Barta's bound for the XY model on a trivalent cage of 4 triangles and 6 hexagons

For 16 spins 1/2, H = Σ (−SᵢˣSⱼˣ − SᵢʸSⱼʸ) over 24 bonds: the path 1–2–…–16, 1–3, 1–7, 2–10, 4–12, 5–16, 6–8, 9–15, 11–13, 14–16. Bound the lowest energy E with total Sᶻ = 0, and the step from E to the lowest energy with Sᶻ = 1.

Bounds are rounded outwards (lower ones down, upper ones up) unless marked “about”. Errors and the step's range come from the printed bounds.

Every exchange element is −1/2, though the graph has odd loops, so E ≥ min Hψ/ψ for any ψ > 0 on the 12,870 configurations with 8 spins down. If a counts antiparallel bonds, ψ = 1 has Hψ/ψ = −0.5a. As a is at most 20 and averages 24×2×8×8/(16×15) = 64/5, −10 ≤ E ≤ −6.400.

Take ψ = tᵃ with t = 1.1. Exchanging an antiparallel bond's spins adds −½t^(the change in a) to the diagonal energy. The worst configuration at each a:
a | configurations | down spins of the worst | Hψ/ψ
20 | 10 | {1,3,5,8,10,12,13,15} | −½(2 + 12t⁻² + 6t⁻⁴) ≥ −8.008
18 | 284 | {1,2,5,6,9,11,12,14} | −½(8 + 8t⁻² + 2t⁻⁴) ≥ −7.989
16 | 1902 | {1,4,5,7,9,10,13,14} | −½(16) ≥ −8.000
14 | 4060 | {1,3,4,5,8,9,13,14} | −½(4t² + 10) ≥ −7.420
12 | 3824 | {1,3,4,8,9,12,13,15} | −½(2t⁴ + 4t² + 6) ≥ −6.885
10 | 2052 | {1,3,4,7,8,9,12,15} | −½(2t⁴ + 8t²) ≥ −6.305
8 | 664 | {2…6,8,9,10} | −½(4t⁴ + 4t²) ≥ −5.349
6 | 68 | {4…8,11,12,13} | −½(6t⁴) ≥ −4.393
4 | 6 | {1…8} | −½(4t⁴) ≥ −2.929
So E ≥ −8.008.

For comparison, a star of d bonds with Sᶻ = m has its lowest level at −Δ/4 − ½√((d+1)²/4 + (Δ² − 1)m²) if |m| ≤ (d − 1)/2, where Δ = 0 is the zz coupling. Its polarized states, at Δd/4, lie higher. H is half the sum of the stars of 3 bonds around every site, with the minima −4/4, so E ≥ ½(−16×1) = −8.

The eigenvector certifies −7.04732 ≤ E ≤ −7.04731. Barta's and Rayleigh's bounds, each optimized, with parameters counted after symmetry and errors relative to that upper end:
  tᵃ (1 parameter): −8.001 (14%) and −6.960 (1.2%)
  a factor per bond (5 parameters): −8.001 (14%) and −6.984 (0.90%)
  + pairs at distance 2 (10 parameters): −7.324 (3.9%) and −7.036 (0.16%)
  + all pairs (20 parameters, 0.1 s): −7.162 (1.6%) and −7.0455 (0.026%)
Rayleigh's best t is about 1.227, and at its unrounded value Barta's bound is about −8.3.

With 7 spins down, such functions give [−7.053, −6.9281]. So by them alone the step lies between −7.053 + 7.0455 = −0.0075 and −6.9281 + 7.162 = 0.2339, which doesn't even show its sign. That sector's eigenvector certifies [−6.93087, −6.93086], and the two eigenvectors narrow the difference to [0.11644, 0.11646].